A lower bound worked in full for ClCF with F–C–Cl at 150°, (4e, 3o)

The model geometry is Cs, with these bond lengths in Å: C–F 1.29; C–Cl 1.74. Angle: Cl–C–F 107°. From there the angle F–C–Cl is set to 150°. H is the Coulomb Hamiltonian of 4 electrons in the 3 natural orbitals of a ¹A′ CASSCF/cc-pVDZ solution, with 14 inner orbitals (12 a′, 2 a″) kept full.

Orbitals (Cs labels; main atomic weights):
1 (a″): π(C–F, C–Cl); F 2p 60%, Cl 3p 27%
2 (a′): on C; C 2s 47%, C 2p 45%
3 (a″): π*(C–F, C–Cl); C 2p 83%

With E_pq = Σ_σ a†_pσ a_qσ, and leaving out the constant energy of the nuclei and inner orbitals, H = Σ h_pq E_pq + ½ Σ (pq|rs)(E_pq E_rs − δ_qr E_ps). The integrals below, rounded to whole millihartrees (mEh), define this finite model, whose lower bounds say nothing about the continuum. Those not related to them by permutation symmetry are zero.
h₁₁ = −1879, h₂₂ = −1696, h₃₃ = −1540, h₁₃ = 78
(11|11) = 506, (22|22) = 618, (33|33) = 577, (11|22) = 343, (11|33) = 377, (22|33) = 545
(12|12) = 9, (13|13) = 55, (23|23) = 92
(11|13) = 48, (12|23) = −23, (13|22) = −74, (13|33) = −80

Enclose its lowest singlet energy E by a trial state and a certificate short enough to check.

Energy bounds are rounded outwards (lower ones down, upper ones up), and floors on eigenvalues are rounded down. Gaps come from the printed energies.

The determinant Φ with occupations |220⟩ has E₀ = 2h₁₁ + 2h₂₂ + (11|11) + (22|22) + 4(11|22) − 2(12|12) = −4672. These orthogonal functions have its spin:
E₃₂²Φ/2, with coupling to Φ (23|23) = 92, lies −2h₂₂ + 2h₃₃ − (22|22) + (33|33) − 4(11|22) + 4(11|33) + 2(12|12) − 2(13|13) = 315 above it
E₃₁²Φ/2, with coupling to Φ (13|13) = 55, lies −2h₁₁ + 2h₃₃ − (11|11) + (33|33) − 4(11|22) + 4(22|33) + 2(12|12) − 2(23|23) = 1391 above it
On Φ and these, H − E₀ has the lower triangle [0; 92, 315; 55, 9, 1391]. The coefficients 1, −0.27, −0.04 give E ≤ −4672 − 28.6965/1.0745 ≤ −4698.70. Full CI, which is numerically exact, gives E ≤ −4698.719, so the correlation energy E₀ − E is 26.719 mEh.

On 4 electrons, H is a sum over pairs of K = (h + h′)/3 + v, where h and h′ act on the pair's two electrons and v is their repulsion. A singlet has on average 3 singlet and 3 triplet pairs. Each costs at least K's lowest eigenvalue for its spin (the D condition). The normalized pair 11 has 2×(−1879)/3 + 506 = −746.7, and 12 has (−1879 − 1696)/3 + 343 ± 9. Here are K's blocks, as rounded lower triangles, each with a floor on its eigenvalues that was proved by exact elimination.
Singlet 11, 13, 22, 33: [−746.7; 104.7, −707.7; 9.0, −32.5, −512.7; 55.0, −76.4, 92.0, −449.7] ≥ −854.6
Singlet 12, 23: [−839.7; −71.0, −441.7] ≥ −852.0
Triplet 12, 23: [−857.7; 25.0, −625.7] ≥ −860.4
Triplet 13: at least −817.7
So E ≥ −3×854.6 − 3×860.4 = −5145.0, a gap of 1670% of the correlation energy.

Holes give the Q condition. The full shell has the Fock elements F₁₁ = −1879 + 506 + 2×343 − 9 + 2×377 − 55 = 3, F₂₂ = −1696 + 618 + 2×343 − 9 + 2×545 − 92 = 597, F₃₃ = −1540 + 577 + 2×377 − 55 + 2×545 − 92 = 734 and F₁₃ = −79, and the energy tr(h + F) = −3781. Its 2 holes have −F for h and the same repulsion, and form one singlet pair.
Singlet 11, 13, 22, 33: [500.00; 179.61, −305.00; 9.00, −32.53, −576.00; 55.00, −1.41, 92.00, −891.00] ≥ −917.72
Singlet 12, 23: [−248.00; −18.00, −694.00] ≥ −694.73
So E ≥ −3781 − 917.72 = −4698.72, which is exact but for rounding, since any state of one pair is allowed.